A lower bound from overlapping impurity models for a C₁₆H₁₂ hydrocarbon with three hexagons in the Hubbard model

The molecule is C₁₆H₁₂, with the SMILES C=Cc1c2ccccc2cc2ccccc12. Its 16 carbons, numbered in that order, have one π orbital each, and the 18 bonds are 1–2–…–16, 3–16, 4–9 and 11–16. The Hamiltonian is H = −t Σ hᵢⱼ + U Σ nᵢ↑nᵢ↓, where hᵢⱼ = Σσ (c†ᵢσ cⱼσ + h.c.) hops along a bond. Here t = 1 and U = 1.5, so energies are in units of t.

We bound E₀, the lowest energy of this finite lattice model with 16 π electrons, by writing H as small impurity models plus free electrons.

Bounds are rounded outwards (lower ones down, upper ones up, after a tiny safety margin that can shift even round values). Gaps and their percentages come from the printed numbers.

The Hückel levels are ±2.471, ±2, ±1.666, ±1.414, ±1 (three times) and ±0.343, so 16 free electrons close a shell below a gap of 0.686. The best determinant found gives −15.789 and a matrix-product state of bond dimension 320 gives E₀ ≤ −16.406. The difference, 0.617, serves as the correlation energy.

Let P be the spin-summed density matrix of free electrons at a temperature τ. For τ = 0.5, the best of seven tried for single atoms, the chemical potential is 0.00 and the occupations, each rounded from its full value, are 1.99, 1.96, 1.93, 1.89, 1.76 (×3), 1.33, 0.67, 0.24 (×3), 0.11, 0.07, 0.04 and 0.01. In P, atom i is tied to just one other orbital, its bath fᵢ ∝ Σ Pᵢⱼcⱼ over j ≠ i. Since 1.5n↑n↓ = 0.75(n − 1)² + 0.75(n − 1), we take from H, for each atom, the two-orbital piece 0.75(nᵢ − 1)² − vΣσ(c†ᵢσfᵢσ + h.c.), with fᵢ normalized. What remains has no interaction, and the lowest energies of all the parts add up to a lower bound, although the fᵢ overlap. A piece's lowest energy is 0.375 − √(0.140625 + 4v²). Below, fᵢ is row i of 100P, rounded and without its smallest entries, for the first of the equivalent atoms; v is tuned; and the slack is the piece's mean in the symmetry-averaged trial state less its bound.

atoms | fᵢ ∝ | v | energy ≥ | slack
1 | 67c₂ − 9c₄ − 9c₁₆ + 3c₁₀ | 0.33 | −0.3841 | 0.051
2 | 67c₁ + 49c₃ − 7c₅ − 7c₁₅ − 5c₉ − 5c₁₁ | 0.58 | −0.8442 | 0.035
3 | 49c₂ + 46c₄ + 46c₁₆ − 13c₁₀ − 6c₆ − 6c₁₄ − 3c₈ − 3c₁₂ | 0.4 | −0.5086 | 0.086
4, 16 | 52c₅ + 46c₃ + 46c₉ − 15c₇ − 11c₁₁ − 9c₁ − 5c₁₅ + 3c₁₃ | 0.59 | −0.8632 | 0.043
5, 15 | 58c₆ + 52c₄ − 17c₈ − 7c₂ − 5c₁₆ − 4c₁₀ | 0.48 | −0.6557 | 0.048
6, 14 | 58c₅ + 57c₇ − 15c₉ − 6c₃ + 4c₁₁ | 0.46 | −0.6185 | 0.048
7, 13 | 59c₈ + 57c₆ − 15c₄ − 7c₁₀ + 3c₁₆ | 0.48 | −0.6557 | 0.041
8, 12 | 59c₇ + 51c₉ − 17c₅ − 7c₁₁ − 3c₃ | 0.45 | −0.6001 | 0.051
9, 11 | 52c₁₀ + 51c₈ + 46c₄ − 15c₆ − 11c₁₆ − 7c₁₂ − 5c₂ + 4c₁₄ | 0.69 | −1.0551 | 0.034
10 | 52c₉ + 52c₁₁ − 13c₃ − 7c₇ − 7c₁₃ − 4c₅ − 4c₁₅ + 3c₁ | 0.33 | −0.3841 | 0.087

The 16 pieces add up to at least −11.0176. H's one-body matrix less theirs has eigenvalues e = ±1.242, ±0.801, ±0.559, ±0.375, ±0.103, ±0.092 and ±0.001 (twice), and the remainder is Σ e(n − 1) over those orbitals. With 16 electrons Σ e(n − 1) is at least −6.348, so E₀ ≥ −6.348 − 11.0176 = −17.3656. The 16 pieces' slacks add up to 0.789, which is 82% of the 0.9596 between this and the upper bound. The pieces take so much hopping that the gap at the Fermi level shrinks from 0.686 to almost nothing in the remainder.

With P unrounded, τ sets how far the baths reach. A piece can also be a bond with its baths (orthogonalized to it and each other), any one-body terms and tuned shares of U. Each bound is found and verified in about 0.1 s for atoms and 0.8 s for bonds, and gaps are shares of the correlation energy.

τ | neighbours' share of Σ Pᵢⱼ², i ≠ j | E₀ ≥ from 16 atoms | gap | E₀ ≥ from 18 bonds | gap
0.1 | 86% | −17.818 | 229% | −16.778 | 60%
0.2 | 89% | −17.539 | 184% | −16.781 | 61%
0.3 | 91% | −17.370 | 156% | −16.801 | 64%
0.5 | 95% | −17.344 | 152% | −16.777 | 60%
0.7 | 97% | −17.492 | 176% | −16.790 | 62%
1 | 99% | −17.741 | 216% | −16.862 | 74%
2 | 99.9% | −18.054 | 267% | −16.975 | 92%

At τ = 0.5, the 25 connected triples with their baths (up to six orbitals, 35 s) give E₀ ≥ −16.556, a gap of 24%. Without baths, the bounds and gaps are −21.790 (873%) for atoms, −20.214 (617%) for bonds, −18.413 (325%) for triples and −17.344 (152%) for connected sets of four. At best, −16.556 ≤ E₀ ≤ −16.406. At other U, the best of those temperatures give:

U | best determinant | E₀ ≤ | τ | E₀ ≥ from atoms | gap | τ | E₀ ≥ from bonds | gap
0.5 | −19.789 | −19.857 | 0.2 | −20.049 | 282% | 0.1 | −19.901 | 65%
1 | −17.789 | −18.062 | 0.3 | −18.601 | 197% | 0.1 | −18.225 | 60%
2 | −13.809 | −14.888 | 0.5 | −16.175 | 119% | 0.7 | −15.379 | 46%
4 | −8.317 | −10.202 | 1 | −12.543 | 124% | 1 | −11.030 | 44%
8 | −4.405 | −5.745 | 2 | −8.114 | 177% | 2 | −6.487 | 55%